The shared deuteron in KrHKr⁺

In KrHKr⁺, let x be the part of the nuclei's displacement that changes sign when the deuteron moves from one Kr to the other, and y the accompanying part that does not, in mass-weighted units of 0.254 and 0.481 √u Å. In cm⁻¹, on the whole plane,

H = −261 ∂²/∂x² − 73 ∂²/∂y² + V(x) + 133(y − x²)², V = 395x² − 14.9x⁴ + 4.7x⁶.

The surface (with its sixth-order term set by hand, so that it rises far out) was fitted to CCSD(T)/def2-TZVPP energies near the valley, for |x| ≤ 1.25 (rms error 3 cm⁻¹); the rounded numbers define H. With other modes frozen and an approximate barrier, its splittings can be far from the molecule's. Bound the lowest levels that are even and odd in x, E₀ and E₁, and δ = E₁ − E₀. All claims are about this model, not about experiment.

Bounds, including intermediate ones and derived ones, are rounded outwards (lower ones down, upper ones up). Percentages and values of δ come from the printed numbers.

The valley y = x² has one minimum, at the centre. At each x, the motion in y is an oscillator with ground energy √(73·133) ≥ 98.534. Replacing it by that number lowers H (Brattsev and Epstein's form of the Born–Oppenheimer bound). The remaining −261 d²/dx² + V has certified levels above 318.378 and 958.571, so E₀ and E₁ are at least 416.912 and 1057.105.

The same oscillator state, f(x)exp(−a(y − x²)²/2) with a = √(133/73), gives Born and Huang's upper bounds. Its dependence on x adds 2·261·ax² ≤ 704.6x² to V, and the levels are at most 632.616 and 1699.545. Holding the Gaussian at y = 0.35 instead turns V into 16.2925 + 301.9x² + 118.1x⁴ + 4.7x⁶, and gives 451.506 and 1206.550.

For a convergent lower bound, set aside 0.2 of the spring as a fixed oscillator:

133(y − x²)² = 26.6(y − 0.35)² + 106.4S² − (26.6/0.8)(x² − 0.35)², S = y − 0.35 − (x² − 0.35)/0.8.

V plus the negative term is about −3557.029 + 758.931x² + (40.21 + 4.7x²)(x² − 9.4)². So H is two oscillators, with quanta 890.13 and 88.132, plus squares. Bazley and Fox's S² ≥ SPS, with P the projector on products of N states in x, of one parity, and L in y, and the like for the other squares, leaves a finite matrix. The upper ends are Ritz values in (N + 2) × (L + 1) states. Past 8 × 6, each row is the tightest on E₀ of three sizes tried.

N × L | E₀ | E₁ | δ | time
3 × 2 | [426, 455] | [1112, 1157] | [657, 731] | 20 ms
4 × 3 | [433, 454] | [1127, 1149] | [673, 716] | 20 ms
6 × 4 | [444.6, 449.3] | [1139.1, 1147.2] | [689, 703] | 30 ms
8 × 6 | [447.74, 448.44] | [1144.7, 1145.9] | [696.2, 698.2] | 40 ms
8 × 11 | [448.265, 448.278] | [1145.6253, 1145.6321] | [697.347, 697.368] | 80 ms
8 × 19 | [448.274640, 448.274654] | [1145.63034, 1145.63046] | [697.35568, 697.35582] | 200 ms

This passes the adiabatic lower bound at 3 × 2. Relative to the zero-point energy 448, that bound is off by 7.0%, Born and Huang's by 41% and the fixed Gaussian's by 0.72%. For this model of KrHKr⁺ with a deuteron, the best bounds above give 697.35568 ≤ δ ≤ 697.35582. Differences of one-sided bounds are not bounds: the valley alone gives δ ≈ 640.193 (too low), Born and Huang's state gives δ ≈ 1066.929 (too high) and the fixed Gaussian gives δ ≈ 755.044 (too high).

Gaps and ratios use the printed bounds unless stated. Intermediate decimals and uncertified values are each rounded from full precision.